Ground state of 8 logarithmic charges on the half-line x > 0 beside 1 fixed charge

8 classical unit charges move on the half-line x > 0, with the pair energy −ln|x − x′|. Each also has the energy U(x) = (1/2)x − (3/2) ln|x|, from a uniform field and a charge 3/2 fixed at 0. Find the lowest energy E₀, and how close small clusters come to it from below.

Bounds are rounded outwards (lower ones down, upper ones up). Gaps come from the printed bounds.

With the order fixed, every term is convex, so the energy lies above its tangent plane and a stationary point is that sector's minimum. Following Stieltjes, let y = Π(x − x_i). The force on x_i from the other mobile charges is y″/(2y′), and must equal U′ = 1/2 − (3/2)/x. So xy″ + (−x + 3)y′ vanishes at all 8 zeros of y, and is a multiple of y. The leading power fixes the factor as −8.

The operator acts as x ↦ −x + 3, x² ↦ −2x² + 8x, x³ ↦ −3x³ + 15x², x⁴ ↦ −4x⁴ + 24x³, x⁵ ↦ −5x⁵ + 35x⁴, x⁶ ↦ −6x⁶ + 48x⁵, x⁷ ↦ −7x⁷ + 63x⁶, x⁸ ↦ −8x⁸ + 80x⁷. Matching powers from the top, each coefficient is the one before times −80, −63/2, −16, −35/4, −24/5, −5/2, −8/7, −3/8, so y is proportional to the Laguerre polynomial x⁸ − 80x⁷ + 2520x⁶ − 40320x⁵ + 352800x⁴ − 1693440x³ + 4233600x² − 4838400x + 1814400, with zeros at 0.699, 1.899, 3.678, 6.099, 9.267, 13.361, 18.728, 26.269.

The energy needs only symmetric functions. The discriminant Π(x_i − x_j)² is 2⁶⁷·3²⁴·5¹⁴·7¹¹, while |y(0)| = 2⁷·3⁴·5²·7 and Σx = 80. So
E₀ = 40 − 44 ln 2 − 18 ln 3 − 10 ln 5 − 7 ln 7,
which lies between −39.989248 and −39.989247.

Cluster bounds, for comparison. Averaging over all subsets of m charges, E is 56/(m(m − 1)) times the mean energy of a subset in the weaker field tU, with t = (m − 1)/7. The same equation gives a subset's minimum. The last column is the gap per pair, relative to the unit coupling.
m | t | polynomial | best positions | minimum | factor | lower bound | gap
2 | 1/7 | x² − 20x + 30 | 1.633, 18.367 | −2.11765 | 28 | −59.295 | 69%
3 | 2/7 | x³ − 30x² + 195x − 195 | 1.219, 7.522, 21.259 | −5.43284 | 28/3 | −50.707 | 38%
4 | 3/7 | 9x⁴ − 360x³ + 4140x² − 14720x + 11040 | 1.015, 4.62, 11.389, 22.977 | −9.98390 | 14/3 | −46.592 | 24%
5 | 4/7 | 16x⁵ − 800x⁴ + 13200x³ − 85800x² + 203775x − 122265 | 0.891, 3.343, 7.563, 14.048, 24.156 | −15.73500 | 14/5 | −44.058 | 15%
6 | 5/7 | … | 0.807, 2.64, 5.605, 9.913, 16.004, 25.031 | −22.66281 | 28/15 | −42.304 | 8.3%
7 | 6/7 | … | 0.746, 2.199, 4.44, 7.577, 11.806, 17.516, 25.715 | −30.75139 | 4/3 | −41.002 | 3.6%